Randomly cut springs in a harmonic square lattice: the zero-point energy

Atoms of mass 1 on the infinite square lattice have one displacement x each. A site has 4 neighbours. A bond costs ½K(x_i − x_j)², with K = 1. Independently, with probability 3/4, each bond is removed.
Bound the quantum ground-state energy per atom, e, with ħ = 1.

Bounds and ranges, including those in percent, are rounded outwards (lower ends down, upper ends up). Gaps and other percentages come from the printed bounds.

Let ξ = 1 or 0 be the factor on a bond's stiffness, so that ξ_k = ⟨ξᵏ⟩ = 1/4 for every k ≥ 1. With D the force-constant matrix in mass-weighted coordinates, e = ½ tr √D per atom. This is 0.958067 to 0.958098 if every ξ = 1, and 0 if every ξ = 0. It is jointly concave in the ξ's and, as a trace norm, jointly convex in their square roots. By Jensen's inequality, the uniform crystal with ξ = 1/4 gives e ≤ 0.480, and that with ξ = 1/16 = ⟨√ξ⟩² gives e ≥ 0.239. The latter is also the energy of two pure domains, up to rounding.

At most μ₀ = 1/2 mode per atom can have ω > 0. The moments μ_k = tr Dᵏ per atom are sums over closed walks on the springs. Staying on one has the weight K(1/m_i + 1/m_j), and stepping to another at the same atom ±K/m. Using one bond j times brings a factor ξ_j:
μ₁ = 4ξ₁ = 1
μ₂ = 8ξ₂ + 12ξ₁² = 11/4
μ₃ = 16ξ₃ + 72ξ₁ξ₂ + 24ξ₁³ = 71/8
μ₄ = 32ξ₄ + 192ξ₁ξ₃ + 108ξ₂² + 312ξ₁²ξ₂ + 32ξ₁⁴ = 127/4
μ₅ = 64ξ₅ + 480ξ₁ξ₄ + 600ξ₂ξ₃ + 1080ξ₁²ξ₃ + 1200ξ₁ξ₂² + 800ξ₁³ξ₂ + 80ξ₁⁵ = 7829/64

Now 2e sums ω over the modes, and μ_k sums ω²ᵏ. By Hölder's inequality, e ≤ ½√(μ₀μ₁) ≤ 0.3536 and e ≥ ½√(μ₁³/μ₂) ≥ 0.3015. Polynomials that are nonnegative for ω ≥ 0 and have no odd power beyond ω, summed over the modes, do better:
(ω − 1)²(ω − 2)²(ω² + 6ω + 11) = ω⁶ − 12ω⁴ + 75ω² − 108ω + 44 ≥ 0, so 216e ≤ 44μ₀ + 75μ₁ − 12μ₂ + μ₃, or e ≤ 0.3374.
ω(ω − 1.5)²(ω − 2)²(244ω³ + 1708ω² + 4309ω + 4116) = 244ω⁸ − 3194ω⁶ + 16155.25ω⁴ − 47655ω² + 37044ω ≥ 0, so 74088e ≥ 47655μ₁ − 16155.25μ₂ + 3194μ₃ − 244μ₄, or e ≥ 0.3216.

Such polynomials with n double roots need the moments up to μ_2n, and the best roots are Gauss nodes. The moments are exact, from an expansion in the fluctuations of ξ with the listed number of terms.
n | μ_2n/μ_(2n−1) | terms | e ≥ | e ≤ | gap/upper bound | seconds from n − 1 to n
2 | 3.58 | 111 | 0.3232 | 0.3371 | 4.1% | 0.002
3 | 4.08 | 819 | 0.3289 | 0.3346 | 1.7% | 0.003
4 | 4.42 | 5708 | 0.33107 | 0.33380 | 0.82% | 0.01
5 | 4.67 | 38428 | 0.33184 | 0.33350 | 0.50% | 0.1
6 | 4.86 | 253320 | 0.33229 | 0.33332 | 0.31% | 0.7
7 | 5.02 | 1647180 | 0.33254 | 0.33325 | 0.21% | 7
In all, 0.33254 ≤ e ≤ 0.33325.

The random mixture lies 38.8% to 39.2% above two pure domains. At other probabilities, with n = 6:
probability | μ₁ | μ₂ | e ≥ | e ≤ | excess over domains
0.1 | 3.6 | 16.92 | 0.89925 | 0.90111 | 4.2% to 4.6%
0.25 | 3 | 12.75 | 0.8035 | 0.8068 | 11.8% to 12.3%
0.5 | 2 | 7 | 0.6036 | 0.6150 | 25.9% to 28.4%
0.9 | 0.4 | 0.92 | 0.138380 | 0.138409 | 44.43% to 44.47%